Order of two Bloch levels at Γ in a hexagonal lattice with plane group p31m

A particle in the infinite continuum has H = −∇² + V, with

V = −0.3 C₁ + 0.2 C₂ − 0.05 C₃
C₁ = cos x + cos y + cos(x − y)
C₂ = sin(2x − y) − sin(x − 2y) − sin(x + y)
C₃ = cos(3x − 2y) + cos(3x − y) + cos(2x − 3y) + cos(2x + y) + cos(x − 3y) + cos(x + 2y)

The coordinates are the phases bᵢ·r of the cell's reciprocal basis, so ∇² = ∂x² + ∂x∂y + ∂y², with energies in units of ħ²b₁²/2m. Reciprocal vectors G = (h, j) have integer entries, and |G|² = h² + hj + j².

At Bloch vector k = (0, 0), sector A is even under (x, y) → (−x, −x + y) and (y, x). Sector B is odd under (−x, −x + y) and (y, x). Bound their lowest levels, E_A and E_B, and Δ = E_B − E_A.

Bounds are rounded outwards (lower ones down, upper ones up). Percentages, and bounds on Δ for this V, come from the printed numbers.

Term by term V ≥ −(0.3×3 + 0.2×3 + 0.05×6) = −1.8, and subdividing the cell proves V ≥ v = −1.21.

Sector A has symmetrized waves of kinetic energy 0, 1, 3, …, of which ten are needed.

function | kinetic energy t | mean square
f₁ = 1 | 0 | 1
f₂ = cos x + cos y + cos(x − y) | 1 | 3/2
f₃ = cos(2x − y) + cos(x − 2y) + cos(x + y) | 3 | 3/2
f₄ = sin(2x − y) − sin(x − 2y) − sin(x + y) | 3 | 3/2
f₅ = cos 2x + cos 2y + cos(2x − 2y) | 4 | 3/2
f₆ = cos(3x − 2y) + cos(3x − y) + cos(2x − 3y) + cos(2x + y) + cos(x − 3y) + cos(x + 2y) | 7 | 3
f₇ = sin(3x − 2y) + sin(3x − y) − sin(2x − 3y) − sin(2x + y) − sin(x − 3y) − sin(x + 2y) | 7 | 3
f₈ = cos 3x + cos 3y + cos(3x − 3y) | 9 | 3/2
f₉ = cos(4x − 2y) + cos(2x − 4y) + cos(2x + 2y) | 12 | 3/2
f₁₀ = cos(4x − 3y) + cos(4x − y) + cos(3x − 4y) + cos(3x + y) + cos(x − 4y) + cos(x + 3y) | 13 | 3

C₁f₁ = f₂
C₂f₁ = f₄
C₃f₁ = f₆
Vf₁ = −0.3 f₂ + 0.2 f₄ − 0.05 f₆
C₁f₂ = (3/2) f₁ + f₂ + f₃ + (1/2) f₅
C₂f₂ = (1/2) f₇
C₃f₂ = f₃ + f₅ + (1/2) f₆ + f₈ + f₉ + (1/2) f₁₀
Vf₂ = −0.45 f₁ − 0.3 f₂ − 0.35 f₃ − 0.2 f₅ − 0.025 f₆ + 0.1 f₇ − 0.05 f₈ − 0.05 f₉ − 0.025 f₁₀

So f₁ has energy θ = 0, and squared couplings (after normalization) w₂ = 0.3²×(3/2) = 0.135, w₄ = 0.2²×(3/2) = 0.06 and w₆ = 0.05²×3 = 0.0075. Orthogonal to f₁ and f₂, H ≥ t + v ≥ 3 − 1.21 = 1.79. So E = −0.198 is a lower bound if the Schur complement of H − E on f₁ and f₂ is nonnegative. Each other function lowers that by at most the product of its couplings over t + v − E, which leaves [[a, b], [b, c]], with
a = 0.198 − 0.06/1.988 − 0.0075/5.988 ≥ 0.1665
c = 1.347 − 0.18375/1.988 − 0.06/2.988 − 0.031875/5.988 − 0.00375/7.988 − 0.00375/10.988 − 0.001875/11.988 ≥ 1.2281
|b| = |−0.45 − 0.00375/5.988| ≤ 0.4507
As a > 0 and ac ≥ b², E_A ≥ −0.198. From above, f₁ + u f₂ has energy (−0.9 u + 1.05 u²)/(1 + 1.5 u²), and u = 0.35 gives E_A ≤ −0.157.

Sector B starts at t = 1, 4, 7, …, of which nine are needed.

function | t | mean square
g₁ = sin x − sin y − sin(x − y) | 1 | 3/2
g₂ = sin 2x − sin 2y − sin(2x − 2y) | 4 | 3/2
g₃ = cos(3x − 2y) − cos(3x − y) − cos(2x − 3y) + cos(2x + y) + cos(x − 3y) − cos(x + 2y) | 7 | 3
g₄ = sin(3x − 2y) − sin(3x − y) + sin(2x − 3y) − sin(2x + y) − sin(x − 3y) + sin(x + 2y) | 7 | 3
g₅ = sin 3x − sin 3y − sin(3x − 3y) | 9 | 3/2
g₆ = cos(4x − 3y) − cos(4x − y) − cos(3x − 4y) + cos(3x + y) + cos(x − 4y) − cos(x + 3y) | 13 | 3
g₇ = sin(4x − 3y) − sin(4x − y) + sin(3x − 4y) − sin(3x + y) − sin(x − 4y) + sin(x + 3y) | 13 | 3
g₈ = sin(5x − 3y) − sin(5x − 2y) + sin(3x − 5y) − sin(3x + 2y) − sin(2x − 5y) + sin(2x + 3y) | 19 | 3
g₉ = sin(5x − 4y) − sin(5x − y) + sin(4x − 5y) − sin(4x + y) − sin(x − 5y) + sin(x + 4y) | 21 | 3

C₁g₁ = −g₁ + (1/2) g₂
C₂g₁ = (1/2) g₃
C₃g₁ = g₂ + (1/2) g₄ − g₅ − (1/2) g₇
Vg₁ = 0.3 g₁ − 0.2 g₂ + 0.1 g₃ − 0.025 g₄ + 0.05 g₅ + 0.025 g₇
C₁g₂ = (1/2) g₁ − (1/2) g₄ + (1/2) g₅
C₂g₂ = (1/2) g₃ + (1/2) g₆
C₃g₂ = g₁ − g₅ + (1/2) g₇ − (1/2) g₈ − (1/2) g₉
Vg₂ = −0.2 g₁ + 0.1 g₃ + 0.15 g₄ − 0.1 g₅ + 0.1 g₆ − 0.025 g₇ + 0.025 g₈ + 0.025 g₉

Here θ = 1 + 0.3 = 1.3, and w₂ = 0.2² = 0.04, w₃ = 0.1²×2 = 0.02, w₄ = 0.025²×2 = 0.00125, w₅ = 0.05² = 0.0025 and w₇ = 0.025²×2 = 0.00125. Keeping g₁ and g₂, with E = 1.2796 below 7 − 1.21:
a = 0.0204 − 0.02125/4.5104 − 0.0025/6.5104 − 0.00125/10.5104 ≥ 0.01518
c = 2.7204 − 0.065/4.5104 − 0.01/6.5104 − 0.02125/10.5104 − 0.00125/16.5104 − 0.00125/18.5104 ≥ 2.70228
|b| = |−0.2 − 0.0125/4.5104 + 0.005/6.5104 + 0.00125/10.5104| ≤ 0.20189
As a > 0 and ac ≥ b², E_B ≥ 1.2796. From above, g₁ + u g₂ has energy (1.3 − 0.4 u + 4 u²)/(1 + u²), and u = 0.074 gives E_B ≤ 1.2853.

So far 1.4366 ≤ Δ ≤ 1.4833, which already puts A lower. Now let P project on a sector's n functions of least kinetic energy, listed above or not. Ritz's upper bound ignores the rest. Schur's lower bound keeps the couplings to them, but lowers V to −1.21 among them. Aronszajn's lowers W = V + 1.21 ≥ 0 to WP(PWP)⁻¹PW, and also bounds the second level, which Temple's inequality needs.

sector | n | Ritz (upper) | Schur | Aronszajn | Temple | (upper − best lower)/splitting | time
A | 1 | 0.00 | −0.50 | −0.43 | −0.71 | 29% | 4 ms
A | 4 | −0.1782 | −0.1841 | −0.1837 | −0.2051 | 0.38% | 3 ms
A | 10 | −0.182889 | −0.182932 | −0.182931 | −0.183415 | 0.0029% | 4 ms
A | 22 | −0.18292764 | −0.18292765 | −0.18292765 | −0.18292776 | 6.8×10⁻⁷% | 4 ms
B | 1 | 1.300 | 1.268 | 1.269 | 1.257 | 2.1% | 3 ms
B | 4 | 1.28124 | 1.28084 | 1.28084 | 1.28014 | 0.027% | 3 ms
B | 10 | 1.28091021 | 1.28090948 | 1.28090948 | 1.28090515 | 5.0×10⁻⁵% | 4 ms

Hence 1.46383712 ≤ Δ ≤ 1.46383786, and A is lower. Among all the levels at this k (uncertified), E_A is band 1 and E_B is band 7.

First-order perturbation theory gives Δ = 1.3. Second order gives 0 − 0.135/1 − 0.06/3 − 0.0075/7 ≈ −0.1561 for A, which is provably too high, by about 1.8% of |Δ|. For B it gives 1.3 − 0.04/3 − 0.02125/6 − 0.0025/8 − 0.00125/12 ≈ 1.2827, which is provably too high, by about 0.12% of |Δ|.

With λV in place of V, the two unrounded second-order sums predict Δ ≈ 1 + 0.3 λ + 0.1388 λ².

λ | predicted | certified Δ
−1 | 0.839 | [0.802, 0.803]
0.25 | 1.08 | [1.08, 1.09]
0.5 | 1.18 | [1.18, 1.19]
1 | 1.44 | [1.46, 1.47]
2 | 2.16 | [2.20, 2.21]
4 | 4.42 | [3.87, 3.88]